Critical couplings of the tail 1/r⁴ with interior 1 in four dimensions, from Birman–Schwinger traces

In the continuum in four dimensions, H = −∇² − g v(r) (ħ = 1, mass ½), with v(r) = 1 for r < 1 and v(r) = 1/r⁴ beyond. Bound states with ℓ = 0 appear at couplings g₁ < g₂ < …. Bound the first two from the sums Tₙ = Σⱼ gⱼ⁻ⁿ, then repeat for ℓ = 1 and for ℓ = 2.

Bounds are rounded outwards (lower ones down, upper ones up). Percentages come from the printed numbers.

At zero energy and r < 1 the radial function is f, with f″ + 3f′/r = −g v f and f(0) = 1, and for r > 1 the decaying radial function is h/r², with h″ − h′/r = −g v h and h(∞) = 1. They match when the Jost function D(g) = f h + (f′h − f h′)/2, at r = 1, vanishes. In f = Σ(−g)ⁿfₙ and h = Σ(−g)ⁿhₙ, each order multiplies by v and then turns r^p into r^(p+2)/((p + 2)(p + 4)) inside, and r^(−p) into r^(2−p)/((p − 2)p) outside. With D = Σ(−g)ⁿdₙ:

f₁ = r²/8 and h₁ = 1/(8r²), so at r = 1, f₁ = 1/8, f₁′ = 1/4, h₁′ = −1/4
d₁ = 1/4 + 1/4 = 1/2 = 0.5
f₂ = r⁴/192 and h₂ = 1/(192r⁴), so at r = 1, f₂ = 1/192, f₂′ = 1/48, h₂′ = −1/48
d₂ = 1/64 + 3/64 + 1/64 = 5/64 = 0.078125
f₃ = r⁶/9216 and h₃ = 1/(9216r⁶), so at r = 1, f₃ = 1/9216, f₃′ = 1/1536, h₃′ = −1/1536
d₃ = 1/2304 + 1/384 + 1/384 + 1/2304 = 7/1152 ≈ 0.006076389
d₄ = 7/24576, d₅ = 11/1228800, d₆ = 143/707788800

Decimals are shown rounded, and later steps use unrounded values. D is the determinant Π(1 − g/gⱼ) of a positive kernel, so T₁ = d₁, T₂ = d₁T₁ − 2d₂, and so on by Newton's identities:

T₂ = 1/4 − 5/32 = 3/32 = 0.09375
T₃ = 3/64 − 5/128 + 7/384 = 5/192 ≈ 0.02604167
T₄ = 5/384 − 15/2048 + 7/2304 − 7/6144 = 35/4608 ≈ 0.007595486
T₅ ≈ 0.002235243, T₆ ≈ 0.0006590243

Positivity means Tₙ^(−1/n) < g₁ < Tₙ₋₁/Tₙ. By Bonferroni's inequalities, the first zero of D cut off at order n is a lower bound for odd n and an upper one for even n. A validated node count gives 3.3899577 < g₁ < 3.3899578, and brackets give each printed bound's relative error, from the middle of that interval.

n | Tₙ^(−1/n) | Tₙ₋₁/Tₙ | zero at order n
1 | 2.00 (41%) | none | 2.00 (41%)
2 | 3.26 (3.8%) | 5.34 (58%) | none
3 | 3.373 (0.50%) | 3.60 (6.2%) | 3.20 (5.6%)
4 | 3.3873 (0.078%) | 3.429 (1.2%) | 3.418 (0.83%)
5 | 3.38949 (0.014%) | 3.3981 (0.24%) | 3.3879 (0.061%)
6 | 3.389870 (0.0026%) | 3.3918 (0.054%) | 3.39008 (0.0036%)

Four traces also define a 2×2 Ritz problem, (T₁ − gT₂)(T₃ − gT₄) = (T₂ − gT₃)², or g² − 40g + 624/5 = 0. Its roots G₁ ≈ 3.41085 and G₂ ≈ 36.589 give g₁ ≤ 3.411, 1.9 times closer than T₃/T₄, and g₂ ≤ 36.6. Taking G₂⁻⁴ ≈ 5.58×10⁻⁷ out of T₄ raises that trace's bound from 3.387358 to g₁ ≥ 3.387420, which removes 2.4% of its error. Taking G₁⁻² ≈ 0.085956 out of T₂ gives g₂ ≥ 11.3, which is 23% below the node count's g₂ ≈ 14.682.

For ℓ = 1, the divisors are (p + 2)(p + 6) and (p − 2)(p + 2), and D = f h + (f′h − f h′)/4:
f₁ = r²/12 and h₁ = 1/(12r²), so at r = 1, f₁ = 1/12, f₁′ = 1/6, h₁′ = −1/6
d₁ = 1/8 + 1/8 = 1/4 = 0.25
f₂ = r⁴/384 and h₂ = 1/(384r⁴), so at r = 1, f₂ = 1/384, f₂′ = 1/96, h₂′ = −1/96
d₂ = 1/192 + 1/72 + 1/192 = 7/288 ≈ 0.02430556
f₃ = r⁶/23040 and h₃ = 1/(23040r⁶), so at r = 1, f₃ = 1/23040, f₃′ = 1/3840, h₃′ = −1/3840
d₃ = 1/9216 + 5/9216 + 5/9216 + 1/9216 = 1/768 ≈ 0.001302083
d₄ = 11/245760
T₂ = 1/16 − 7/144 = 1/72 ≈ 0.01388889
T₃ = 1/288 − 7/1152 + 1/256 = 1/768 ≈ 0.001302083
T₄ = 1/3072 − 7/20736 + 1/3072 − 11/61440 = 223/1658880 ≈ 0.0001344280
Then g² − (3708/41)g + 31680/41 = 0, so 9.287 ≤ g₁ ≤ 9.56 and, from T₃, 18.6 ≤ g₂ ≤ 80.9.

For ℓ = 2, the divisors are (p + 2)(p + 8) and (p − 2)(p + 4), and D = f h + (f′h − f h′)/6:
f₁ = r²/16 and h₁ = 1/(16r²), so at r = 1, f₁ = 1/16, f₁′ = 1/8, h₁′ = −1/8
d₁ = 1/12 + 1/12 = 1/6 ≈ 0.1666667
f₂ = r⁴/640 and h₂ = 1/(640r⁴), so at r = 1, f₂ = 1/640, f₂′ = 1/160, h₂′ = −1/160
d₂ = 1/384 + 5/768 + 1/384 = 3/256 = 0.01171875
f₃ = r⁶/46080 and h₃ = 1/(46080r⁶), so at r = 1, f₃ = 1/46080, f₃′ = 1/7680, h₃′ = −1/7680
d₃ = 1/23040 + 1/5120 + 1/5120 + 1/23040 = 11/23040 ≈ 0.0004774306
d₄ = 143/11059200
T₂ = 1/36 − 3/128 = 5/1152 ≈ 0.004340278
T₃ = 5/6912 − 1/512 + 11/7680 = 7/34560 ≈ 0.0002025463
T₄ = 7/207360 − 5/98304 + 11/138240 − 143/2764800 = 713/66355200 ≈ 0.00001074520
Then g² − (2112/13)g + 34560/13 = 0, so 17.46 ≤ g₁ ≤ 18.47 and, from T₃, 28.4 ≤ g₂ ≤ 145.

In these two cases node counts give g₁ ≈ 9.3284 and 17.650, and g₂ ≈ 26.375 and 40.706, so g₂/g₁ goes from 4.33 to 2.83 and 2.31. Bargmann's 1/T₁ now falls short of g₁ by 57% and 66%, and T₂^(−1/2) by 9.0% and 14%. These intervals don't order the second ℓ = 0 level and the first ℓ = 2 level, which the node count puts at g ≈ 14.682 and 17.650.